Zero-point energy of ²³Na¹⁶O⁻ from local energies

The ³Π state of ²³Na¹⁶O⁻, not rotating and with electron spin ignored, is modelled in cm⁻¹ on the whole line by

H = −3.503 d²/dx² + V, V = 10750y² − 1300y³ + 1300y⁴, y = 1 − e⁻ˣ < 1.

Here x = 1.4(r − 2.149) for a bond length r in Å, and the reduced mass 9.4324 u gives the kinetic coefficient K = 3.503. V was fitted to CCSD(T)/def2-TZVPPD energies from 1.86 to 2.77 Å (rms error 4 cm⁻¹ about its unrounded minimum) and made to keep a single well outside that range; the rounded numbers define H.

Enclose the lowest eigenvalue E₀, and test the spectroscopic formulas for ²³Na¹⁶O⁻ against it. All claims are about this model, not about experiment.

Bounds, including any figure marked "at least", are rounded outwards (lower ones down, upper ones up). Slacks and percentages come from the printed numbers.

Expanding, V = 10750(x² − 1.121x³ + 0.8857x⁴ + …). Perturbation theory then gives levels Y₀₀ + ωₑ(v + ½) − ωₑxₑ(v + ½)², with ωₑ = 2√(3.503·10750) = 388.10952, ωₑxₑ = 3.59905 and Dunham's constant Y₀₀ = 0.20060.

A Morse curve D(y − η)² has levels (2v + 1)√(KD)(1 − η) − K(v + ½)². With D = 10436.5 and η = 0.00028, V minus that curve is about −0.0008182 + 5.844y + 313.5y² − 1300y³ + 1300y⁴, which is at least −0.028 (lowest at y = −0.009). So

E₀ ≥ √(3.503·10436.5)·0.99972 − 3.503/4 − 0.028 ≥ 190.24.

For A = d/dx + W(y), H = K A†A + U with U = V − KW² + K(1 − y)dW/dy, so E₀ ≥ min U. A linear W repeats the Morse comparison. A term wy² in W would cancel the −1300y³ at w ≈ −3.34, and keeps U bounded below for |w| < √(1300/3.503) = 19.3. Take

W = −0.5601 + 55.48y − 3.33y²,
U ≈ 193.248 + 0.03046y − 22.08y² − 5.653y³ + 1261y⁴.

U has minima 193.153 at y = −0.092 and 193.149 at y = 0.095, so E₀ ≥ 193.14. That removes 93% of the Morse bound's slack. It is still 0.21 under the best upper bound below, 193.3520999. In an uncertified grid solution the discarded K⟨A†A⟩ accounts for 0.00059 cm⁻¹, and the rest is the mean of U above the bound.

From above, take φ = exp(−55.01x − 55.6e⁻ˣ). Integrating by parts, 111.2⟨yⁿ⁺¹⟩ = (1.18 − n)⟨yⁿ⟩ + n⟨yⁿ⁻¹⟩, so ⟨y⟩ = 0.01061, ⟨y²⟩ = 0.009009983, ⟨y³⟩ = 0.00012441 and ⟨y⁴⟩ = 0.00024104. The kinetic energy is 3.503·55.01/2, and

E₀ ≤ ⟨H⟩ ≈ 96.35002 + 96.85731 − 0.16174 + 0.31335, at most 193.3590.

The local energy Hφ/φ ≈ 193.547 + 35.06y − 79.03y² − 1300y³ + 1300y⁴ has variance σ² = 8.6739. Also V ≥ 10460(y − 0.0009)² − 1, which puts E₁ above 564.8. Temple's inequality, E₀ ≥ ⟨H⟩ − σ²/(E₁ − ⟨H⟩), then lowers ⟨H⟩ by 8.6739/(564.8 − 193.3590) ≈ 0.02335, to E₀ ≥ 193.3355.

Now multiply φ by a polynomial F(y). Any positive ψ gives Barta's bound E₀ ≥ min Hψ/ψ, which is the factorization with W = −ψ′/ψ; a linear program chooses F for it. Temple's bound uses the F of lowest energy (Ritz's). Each slack is the distance below 193.3520999, relative to the anharmonic shift |E₀ − ωₑ/2| = 0.703.

degree ≤ | Barta | slack | Temple | slack | Ritz (upper) | time
0 | 37.07 | 22200% | 193.3355 | 2.4% | 193.3590 | 200 ms
2 | 135.35 | 8250% | 193.336 | 2.3% | 193.3589 | 400 ms
4 | 149.57 | 6230% | 193.3520955 | 0.00063% | 193.3521005 | 600 ms
6 | none better | – | 193.3520998 | 1.4×10⁻⁵% | 193.3520999 | 900 ms
8 | none better | – | 193.3520998 | 1.4×10⁻⁵% | 193.3520999 | 1.3 s

As x → ∞ (y → 1) the local energy tends to V(1) − Kp² = 10750 − 3.503·55.01² = 149.5713497 for every F that is positive at y = 1, because φ decays faster than the true state. No Barta bound of this form can pass that value.

No Barta bound in the table passes Temple's for φ alone. For ²³Na¹⁶O⁻ the best enclosure is 193.3520998 ≤ E₀ ≤ 193.3520999 cm⁻¹. Hence ωₑ/2 = 194.055 is too high by at least 0.70, ωₑ/2 − ωₑxₑ/4 = 193.155 is too low by at least 0.19 and ωₑ/2 − ωₑxₑ/4 + Y₀₀ = 193.35560 is too high by at least 0.0035.

Gaps and ratios use the printed bounds unless stated. Intermediate decimals and uncertified values are each rounded from full precision. The final lower bound is the table's at degree 6, and the worked certificates are lower rungs.